A two-dimensional donor in a half disc: Temple and Lehmann bounds

In effective atomic units, H = −½∇² − 2/r acts in the 2D continuum region r < 0.5, 0 < φ < π, with ψ = 0 at r = 0.5 and ψ = 0 on the flat part of the boundary. Enclose E, the second level with the angular factor sin φ. Levels are counted within that sector.

Bounds, including intermediate ones, are rounded outwards (lower ones down, upper ones up). Gaps and percentages come from the printed numbers.

If E < ρ ≤ E₃, the third level, then (H − E)(H − ρ) ≥ 0. That gives Temple's E ≥ ⟨H⟩ − variance/(ρ − ⟨H⟩) whenever ⟨H⟩ < ρ. Removing the wall at r = 0.5 lowers every level, to the Coulomb level n = 1 + 5/2 = 7/2, so E₃ ≥ −2²/(2·3.5²) ≥ −0.1633. A share 0.066 of the kinetic energy holds −2/r above its level n = 3/2, −(8/9)/0.066. The other 0.934 sees the empty cavity, whose third level exceeds 206.9, so E₃ ≥ 0.934·206.9 − (8/9)/0.066 ≥ 179.7. The tangent 2/r ≤ (7/32)/r² + 32/7 turns the empty cavity's Bessel order 1 into 3/4. That function's third positive zero exceeds 9.801, so E₃ ≥ 9.801²/0.5 − 32/7 ≥ 187.5. Rounding down, take ρ = 187.

The angular factor is an eigenfunction of the angular Laplacian with eigenvalue −1. Put r = ½x and write the radial function as r f(x). On 0 < x < 1,
  Hf = [−2x f″ − 6f′ − 4f]/x.
The measure is x³ dx, and f needs f(1) = 0. The first four basis functions are
  f₁ = 1 − x,  Hf₁ = 2/x + 4
  f₂ = x − x²,  Hf₂ = −6/x + 12 + 4x
  f₃ = x² − x³,  Hf₃ = −16 + 26x + 4x²
  f₄ = x³ − x⁴,  Hf₄ = −30x + 44x² + 4x³
i, j | ⟨fᵢ, fⱼ⟩ | ⟨fᵢ, Hfⱼ⟩ | ⟨Hfᵢ, Hfⱼ⟩
1, 1 | 1/60 | 11/30 | 34/3
1, 2 | 1/105 | 7/30 | 56/5
2, 2 | 1/168 | 41/210 | 238/15
1, 3 | 1/168 | 17/105 | 57/5
2, 3 | 1/252 | 11/70 | 1829/105
3, 3 | 1/360 | 5/36 | 2168/105
1, 4 | 1/252 | 5/42 | 1213/105
2, 4 | 1/360 | 8/63 | 91/5
3, 4 | 1/495 | 151/1260 | 1423/63
4, 4 | 1/660 | 43/396 | 8054/315

The 2×2 secular equation 3ε² − 350ε + 6048 = 0 has roots 21.094 and 95.573 (rounded up), so E ≤ 95.573. Lehmann's vector, which maximizes the Temple bound, is near
  f = 4f₁ − 7f₂ = 4 − 11x + 7x²,
  Hf = 50/x − 68 − 28x,
with ⟨H⟩ = 284/3 ≈ 94.67 and variance 4302. Subtracting 4302/92.33 ≈ 46.59 gives E ≥ 48.0.
The 3×3 secular equation ε³ − 340ε² + 27480ε − 436032 = 0 has roots 20.975, 91.280 and 227.75 (rounded up), so E ≤ 91.280. Lehmann's vector is near
  f = 4f₁ − 11f₂ + 6f₃ = 4 − 15x + 17x² − 6x³,
  Hf = 74/x − 212 + 112x + 24x²,
with ⟨H⟩ = 92 ≈ 92.00 and variance 1504. Subtracting 1504/95 ≈ 15.83 gives E ≥ 76.1.
The 4×4 secular equation ε⁴ − 762.000ε³ + 167016ε² − 1.14481e7 ε + 1.73463e8 ≈ 0 has roots 20.972, 87.970, 214.31 and 438.76 (rounded up), so E ≤ 87.970. Lehmann's vector is near
  f = 5f₁ + 3f₂ − 36f₃ + 25f₄ = 5 − 2x − 39x² + 61x³ − 25x⁴,
  Hf = −8/x + 632 − 1674x + 956x² + 100x³,
with ⟨H⟩ = 184522/2087 ≈ 88.41 and variance 99.59. Subtracting 99.59/98.59 ≈ 1.01 gives E ≥ 87.40.

More polynomials close the gap, which is given relative to Δ = E₃ − E ≈ 107:
functions | Ritz upper | Temple with Ritz's vector | Lehmann lower | gap/Δ | seconds
2 | 96 | 48 | 48 | 0.45 | 0.002
3 | 92 | 74 | 76 | 0.15 | 0.002
4 | 87.97 | 85.77 | 87.42 | 0.0051 | 0.004
5 | 87.86 | 87.42 | 87.69 | 0.0016 | 0.005
7 | 87.82454 | 87.82234 | 87.82361 | 8.7e-6 | 0.006
9 | 87.8244702 | 87.8244666 | 87.8244687 | 1.4e-8 | 0.01

The lower bound that each floor gives, with four functions (the last is min Hψ/ψ for a polynomial with two nodes):
floor | ρ | Lehmann
free atom | −0.1633 | no bound
shared kinetic energy | 179.7 | 87.347
inverse-square tangent | 187.5 | 87.430
local energy | 194 | 87.492
At ρ = 187, raising the lower bound from 87.42 to 87.8244687 closes 74% of the 4-function gap.

Local-energy bounds on the same level with ∂ψ/∂r = −σψ at r = 0.5:
σ | lower | upper
0 | 47.22 | 47.23
2 | 51.39 | 51.40
20 | 72.61 | 72.62
∞ (ψ = 0) | 87.82 | 87.83